Proving the ground-state spin of a linear bridge between formally t₂g³ and t₂g⁴ ions as the hopping varies

The cluster has eight orbitals and 11 electrons, with model parameters in eV:
- ions A and B: orbitals xz, yz and xy at ε = −5.9, with xz raised by 0.3; U = 4, J = 0.8
- ligand L: orbitals x and y at ε = 0; no interaction
Each atom has Σ εᵢnᵢ + U Σ nᵢ↑nᵢ↓, plus Kanamori's (U − 5J/2)nᵢnⱼ − 2J Sᵢ·Sⱼ + J(c†ᵢ↑c†ᵢ↓cⱼ↓cⱼ↑ + h.c.) for each pair of its orbitals. The hopping −t Σσ (c†ᵢσ cⱼσ + h.c.) has t = 0.7 for A(xz)–L(x), A(yz)–L(y), B(xz)–L(x) and B(yz)–L(y).

Let H(λ) be this Hamiltonian with every hopping multiplied by λ. E(S) is the finite model's lowest energy with 11 electrons and total spin S. Which spin is lowest at each point of 0.6 ≤ λ ≤ 1.6?

Lower bounds are rounded down, intervals where the spin is proved are rounded inwards, and those that contain a crossing outwards. Percentages come from the printed intervals.

Values on a grid prove nothing in between, but each E is a minimum of functions linear in λ, and so is concave. It therefore lies above the chord through any two lower bounds, between their points, and below the straight line ⟨H(λ)⟩ of any one trial state, whose slope is that state's hopping energy per unit λ. The lower bounds below come from verified Cholesky factorizations (the numbers of multiplets are 1008 for S = 1/2 and 56 for S = 5/2; 1.8 s in all), and the lines from the lowest state at each point, rounded upwards.

λ | E(1/2) ≥ | line above E(1/2) | E(5/2) ≥ | line above E(5/2) | other spins ≥
0.6 | −22.4928 | −22.1056 − 0.6451λ | −22.5059 | −22.1083 − 0.6625λ | −22.4904
0.8 | −22.6437 | −21.9519 − 0.8647λ | −22.6567 | −21.9833 − 0.8417λ | −22.6366
0.9 | −22.7357 | −21.8578 − 0.9753λ | −22.7450 | −21.9152 − 0.9218λ | −22.7246
1 | −22.8388 | −21.7522 − 1.0865λ | −22.8409 | −21.845 − 0.9957λ | −22.8224
1.05 | −22.8946 | −21.6951 − 1.1422λ | −22.8916 | −21.8094 − 1.0305λ | −22.8748
1.2 | −23.0785 | −21.5067 − 1.3097λ | −23.0535 | −21.7015 − 1.1265λ | −23.0463
1.6 | −23.6913 | −20.8867 − 1.7528λ | −23.5471 | −21.4195 − 1.3296λ | −23.6019

The lines above E(1/2) from λ = 1.2 and 1.6 meet at λ ≈ 1.39923, at a height of −23.3393. The nearest rival chord, under the other spins, is at −23.3230 there and clears both ends too, so S = 1/2 on that whole interval. Between λ = 1 and 1.05, the chord under E(1/2) minus the line −21.845 − 0.9957λ above E(5/2) goes from 0.0019 to −0.004115, which gives S = 5/2 from 1 up to 1.015. Between λ = 1.05 and 1, the chord under E(5/2) minus the line −21.6951 − 1.1422λ above E(1/2) goes from 0.00281 to −0.0036, which gives S = 1/2 from 1.05 down to 1.029. The points were chosen one at a time, each near the middle of a stretch that was still open, skipping any where the two lowest E(S) nearly tie numerically at both ends. Using every interval's chords and the lines from its two ends, they decide this much:

point added | proved | share of the range left open
0.6 and 1.6 | S = 5/2 on (0.6, 0.62); S = 1/2 on (1.47, 1.6) | 85%
1 | S = 5/2 on (0.6, 0.66) and (0.99, 1); S = 1/2 on (1.41, 1.6) | 74%
1.2 | S = 5/2 on (0.6, 0.66) and (0.99, 1); S = 1/2 on (1.1, 1.6) | 43%
0.8 | S = 5/2 on (0.6, 0.896) and (0.906, 1.009); S = 1/2 on (1.094, 1.6) | 9.5%
1.05 | S = 5/2 on (0.6, 0.896) and (0.906, 1.015); S = 1/2 on (1.029, 1.6) | 2.4%
0.9 | S = 5/2 on (0.6, 1.015); S = 1/2 on (1.029, 1.6) | 1.4%

The sextet and the doublet cross somewhere in 1.015 ≤ λ ≤ 1.029. At λ = 1 their lines' slopes are −0.9957 and −1.0865, so raising λ favours the doublet.